13 repelling beads joined by 18 springs

Classical beads a to m move in three dimensions. Each of the springs ab, ag, am, bc, bj, bm, cd, de, df, dk, ef, eg, gh, hi, hl, ij, ik, il has the energy r²/2, and each of the 78 pairs of beads adds 1/r, r being their distance. Springs can cross. Enclose the lowest energy E₀.

Bounds are rounded outwards (lower ones down, upper ones up), the best c down, and energies in other dimensions up. Gaps come from the printed bounds.

For any w > 0, 1/r ≥ m(w) − wr²/2 with m = (3/2)w^(1/3), and equality at w = 1/r³. Giving each pair a weight w leaves Σ m(w) plus a quadratic form in the positions, with the matrix Ω = L − L(w), where L is the springs' graph Laplacian and L(w) that of the weights. So Ω ⪰ 0 proves E₀ ≥ Σ m(w).

Equal weights. The degrees are 3, 4, 2, 4, 3, 2, 3, 3, 4, 2, 2, 2, 2, and det(λ − L) = λ(λ² − 6λ + 6)(λ² − 8λ + 13)(λ⁴ − 11λ³ + 40λ² − 54λ + 21)². Its lowest nonzero root, 0.6472, must cover the eigenvalue 13w of L(w), so w = 0.04978 (rounded down) and E₀ ≥ 43.03.

Paths. There are 18, 27, 24, 9 pairs at graph distances D = 1, 2, 3, 4. Try w = c/D³. By Cauchy–Schwarz a pair's r² is at most D times the sum of r² along a shortest path, so it loads each spring there by c/D², shared equally among such paths. The loads, divided by c, are
ag eg gh: 1 + 4/4 + 7/9 + 2/16 = 2.9028
bc bj cd dk ij ik: 1 + 4/4 + 5/9 + 3/16 = 2.7431
ab de hi: 1 + 3/4 + 3/9 + 1/16 = 2.1458
bm df il: 1 + 2/4 + 2/9 + 2/16 = 1.8472
am ef hl: 1 + 1/4 + 2/9 + 1/16 = 1.5347
Loads up to 1 keep Ω ⪰ 0, so c ≈ 0.3445. The unrounded c gives m ≈ 1.0515, 0.5258, 0.3505, 0.2629 and E₀ ≥ 43.90. Testing Ω directly allows c = 0.4848, for 49.19.

Free weights. E is convex in the Gram matrix of the beads, so its minimum in 12 dimensions is easy to find, and its unrounded distances give the best w, here rounded down.
pairs | D | r | w | m
ab de hi | 1 | 1.252 | 0.509 | 1.19765
ag eg gh | 1 | 1.582 | 0.252 | 0.94745
am ef hl | 1 | 1.151 | 0.655 | 1.30268
bc bj cd dk ij ik | 1 | 1.511 | 0.289 | 0.99172
bm df il | 1 | 1.222 | 0.548 | 1.22749
ac aj ce ek hj hk | 2 | 2.243 | 0.0886 | 0.66871
ae ah eh | 2 | 2.634 | 0.0547 | 0.56940
bd bi di | 2 | 2.651 | 0.0536 | 0.56556
bg dg gi | 2 | 2.278 | 0.0845 | 0.65823
cf cm fk jl jm kl | 2 | 2.490 | 0.0648 | 0.60249
cj ck jk | 2 | 2.271 | 0.0853 | 0.66030
fg gl gm | 2 | 2.717 | 0.0498 | 0.55187
ad ai be bh dh ei | 3 | 2.924 | 0.0399 | 0.51256
af al el em fh hm | 3 | 3.588 | 0.0216 | 0.41774
bf bl dl dm fi im | 3 | 3.622 | 0.021 | 0.41384
bk ci dj | 3 | 2.882 | 0.0417 | 0.52016
cg gj gk | 3 | 2.531 | 0.0616 | 0.59240
ak ch ej | 4 | 3.319 | 0.0273 | 0.45166
cl fj km | 4 | 4.020 | 0.0153 | 0.37238
fl fm lm | 4 | 4.385 | 0.0118 | 0.34150
Ω has the diagonal 1.147, 2.01, 0.799, 2.01, 1.147, 0.494, 1.656, 1.147, 2.01, 0.799, 0.799, 0.494, 0.494, and exact elimination finds only the positive pivots 1.15, 1.80, 0.540, 1.13, 1.01, 0.144, 0.410, 0.296, 1.63, 0.01, 0.003, 0.001. So E₀ ≥ 51.518. Weights of 14 digits (0.01 s) give 51.546240, and with the best of 150 descents in 3D,
51.546240 ≤ E₀ ≤ 51.546241.

Relative to the upper bound, the gap is 17% with equal weights, 15% with paths, 4.6% with the best c and under 0.0001% with free weights. The relaxed optimum spans 3 dimensions (numerically), with Σx² = 19.2, 19.2, 6.83 along its principal axes. The best energies found in 1D (71.6595) and in 2D (54.2743) obey the same bound.